Quantum free energy of scalar vibrations on a two-dimensional net with coordination 2 and 4 at T = 1/4

The infinite net has sites A, B, C and D in each cell (r₁,r₂). The bonds are A–B(1,0), A–C, A–D(0,−1), A–D(1,−1), B–C, C–D, C–D(1,0) and their translates, where a bare letter means cell 0. Each site has one displacement u, with mass 1 on A, B, C and 4 on D and a pinning energy (1/2)u². Bonds have energy ½κ(u − u′)², with κ = 1 on every bond. With ħ and Boltzmann's constant 1, bound W, the excess of the quantum over the classical free energy per mode.

Bounds are rounded outwards (lower ones down, upper ones up), and the gaps between them come from the printed numbers.

W is the mean of g = T ln(sinh y/y), y = 2√x, over the eigenvalues x = ω² of D, the matrix of force constants with each row divided by the mass of its site. As a sum of T ln(1 + x/ν²) over Matsubara frequencies ν, g(x) has derivatives of alternating sign. The absolute entries of D map the site weights (4, 2, 4, 1) to (28, 14, 28, 21/4), at most 7 times as much, so x ≤ 7, and pinning gives x ≥ 1/4.

Each of the two sites A and C has two springs to mass 4 and two springs to mass 1, so Dᵢᵢ = 5 and (D²)ᵢᵢ = 5² + 2×1/4 + 2×1 = 55/2.
Site B has two springs to mass 1, so Dᵢᵢ = 3 and (D²)ᵢᵢ = 3² + 2×1 = 11.
Site D has four springs to mass 1, so Dᵢᵢ = 5/4 and (D²)ᵢᵢ = (5/4)² + 4×1/4 = 41/16.

For k = 0, 1, …, the moments mₖ = ⟨xᵏ⟩ begin 1, 57/16, 1097/64, 24045/256, 559537/1024, 13445637/4096. The means of (7 − x)xᵏ begin 55/16, 499/64, 6671/256, 113723/1024, 2221399/4096, 46948387/16384. Those of (x − 1/4)xᵏ begin 53/16, 65/4, 5737/64, 133873/256, 3221525/1024, 79020953/4096, and with both factors 111/16, 1543/64, 26763/256, 526919/1024.

A Gauss, Radau or Lobatto rule replaces the spectrum by a few weighted nodes with the same moments up to order K, fixing none, one or both ends of x's range as nodes. The others are the roots of a polynomial that is orthogonal under the weight which vanishes at those ends. The rule integrates a Hermite interpolant of g, whose remainder has one sign, so rules with a node at 1/4 give lower bounds and the others upper bounds.
K = 1: Lobatto gives (55/108) g(1/4) + (53/108) g(7) ≈ 0.0206 + 0.3597, so W ≥ 0.380.
   Gauss gives g(57/16), so W ≤ 0.439.
K = 2: Radau gives 0.2885 g(1/4) + 0.7115 g(260/53) ≈ 0.0116 + 0.3999, so W ≥ 0.4115.
   Radau gives 0.7265 g(499/220) + 0.2735 g(7) ≈ 0.2205 + 0.2005, so W ≤ 0.4210.
K = 3: Lobatto gives 0.1906 g(1/4) + 0.61026 g(1543/444) + 0.19915 g(7) ≈ 0.00769 + 0.26221 + 0.14599, so W ≥ 0.4158.
   Gauss, from the roots of 4556x² − 33651x + 41789, gives 0.53089 g(1.5797) + 0.46911 g(5.8064) ≈ 0.1184 + 0.2995, so W ≤ 0.4179.
K = 4: Radau, from the roots of 134644x² − 1128789x + 1893811, gives 0.1113 g(1/4) + 0.49516 g(2.3195) + 0.3935 g(6.064) ≈ 0.00449 + 0.15310 + 0.25946, so W ≥ 0.41705.
   Radau, from the roots of 58952x² − 365742x + 382673, gives 0.446166 g(1.3325) + 0.427005 g(4.8716) + 0.126829 g(7) ≈ 0.08577 + 0.23872 + 0.09297, so W ≤ 0.41746.
K = 5: Lobatto, from the roots of 1179688x² − 8596350x + 12097231, gives 0.078356 g(1/4) + 0.451092 g(1.90556) + 0.377203 g(5.38141) + 0.093349 g(7) ≈ 0.003162 + 0.118203 + 0.227426 + 0.068430, so W ≥ 0.417221.
   Gauss, from the roots of 481020x³ − 5259031x² + 15943911x − 11837284, gives 0.3490061 g(1.103631) + 0.3336177 g(3.552167) + 0.31737616 g(6.2772838) ≈ 0.0567487 + 0.1458604 + 0.2147124, so W ≤ 0.417322.

Gaps are relative to the last row's midpoint, W ≈ 0.417.
K | W ≥ | W ≤ | gap/W
6 | 0.417279 | 0.417302 | 0.0055%
7 | 0.4172870 | 0.4172928 | 0.0014%
8 | 0.41729149 | 0.41729227 | 0.00019%
9 | 0.41729183 | 0.41729205 | 5.3×10⁻⁵%
These rules and 20 exact moments took 0.06 s. The Wigner–Kirkwood series begins 19/32 − 1097/2880 + 229/432 − 559537/604800 ≈ −0.1822, with growing terms from the second on. At K = 8, knowing only x ≤ 14 gives W ≤ 0.41729249, and having no ceiling W ≤ 0.41729277, which multiply the gap by 1.3 and 1.6. A floor of 0 in place of 1/4 gives W ≥ 0.41729135, which multiplies it by 1.2.

Doubling the mass of every A changes the moments to 1, 47/16, 757/64, 14417/256, 298689/1024, …, and K = 9 then gives 0.35851840 ≤ W′ ≤ 0.35851846. The reduced isotopic partition-function ratio r per A has ln r = 4(W − W′)/T, so 0.9403739 ≤ ln r ≤ 0.9403784, where Bigeleisen and Mayer's first-order formula gives 1.67.